Dicke model of 10 qubits with a direct dipole coupling

N = 10 qubits with Pauli matrices X, Y, Z couple to an untruncated mode through q = a + a† and y = ΣXᵢ/√N. In units of a's quantum,
H = a†a + 0.25ΣZᵢ + 0.4qy − 0.1y².
Enclose the ground energy E over all spin sectors, and ⟨q²⟩.

Bounds are rounded outwards (lower ones down, upper ones up), and product states' energies are rounded up. Gaps come from the printed numbers.

With |A|² = A†A, a†a = |a − a†|²/4 + q²/4 − 1/2, so the commuting coordinates x = (q, y) have the potential xᵀKx/4, with K = [1, 0.8; 0.8, −0.4]. The qubits' splitting is Δ = 0.5. If their total spin were an oscillator (Holstein–Primakoff), the squared frequencies would be the eigenvalues of diag(1, 0.5)(K + diag(0, 0.5)), so z² − 1.05z − 0.27 = 0 and z ≈ −0.214, 1.26. A negative root means that ⟨X⟩ = 0 is unstable at large N, so there is no estimate. A product state with ⟨X⟩ = 0.866, and each mode in its best Gaussian state, gives E ≤ −3.2249. Ritz's method on 891 permutation-symmetric states about ⟨X⟩ = 0 gives E ≤ −3.2543, a gain of C ≈ 0.0294.

From below, subtract |A|²/4 for one operator A on each mode and each qubit, as if the ground state were a Gaussian in x.
For a: A = (a − a†) + 0.972q + 0.769y. Its commutator leaves (0.972 − 1)/2 = −0.014.
For a qubit: A = −icY + 1.021(X − y/√10) + (0.23q + 0.223y)/√10. Its own X has the weight 1.021 + (0.223 − 1.021)/10 = 0.9412, so c = 0.5/0.9412 ≈ 0.53124 makes the commutator supply 0.25Z. In the sum over the group, Σ(X − y/√N)² = N − y² and its cross terms cancel, so the group costs 10(c² + 1.021²)/4 ≤ 3.3117.
Let W's rows be the linear forms in x that end each A. What is left of K is
K + diag(0, 1.021²) − WᵀW = [0.002316, 0.001242; 0.001242, 0.001351].
That is positive semidefinite, with the nonzero pivots 0.0023, 6.8e-4, so E ≥ −0.014 − 3.3117 = −3.3257.

With more digits, and with parts of W left out:
restriction | lower bound | gap/C | time
no x in the mode's A (adiabatic) | −3.728 | 16 | 10 ms
W diagonal | −3.787 | 18 | 10 ms
no q in the qubits' A | −3.339 | 2.9 | 10 ms
no y in the mode's A | −3.678 | 14 | 10 ms
no restriction | −3.3236 | 2.4 | 10 ms

Re-optimized squares give H + 0.05q² ≥ −3.0916 and H − 0.05q² ≥ −3.68. Subtracting E ≤ −3.2543 and dividing shows 3.254 ≤ ⟨q²⟩ ≤ 8.514 in the ground state, where a's vacuum has 1.

With one thing changed, and C taken afresh in each row:
change | product state's ⟨X⟩ | its energy | oscillator estimate | E | gap/C
mode–qubit couplings × 0.25 | 0 | −2.6000 | −2.6592 | [−2.6420, −2.6408] | 0.029
× 0.5 | 0.275 | −2.6019 | unstable | [−2.6988, −2.6922] | 0.073
× 0.75 | 0.72 | −2.768 | unstable | [−2.883, −2.841] | 0.58
× 1.5 | 0.961 | −4.947 | unstable | [−5.013, −4.958] | 5.0
× 2 | 0.985 | −7.6140 | unstable | [−7.6578, −7.6191] | 7.6
each N × 4 | 0.874 | −12.827 | unstable | [−12.919, −12.849] | 3.2
each N × 20 | 0.876 | −64.042 | unstable | [−64.132, −64.063] | 3.3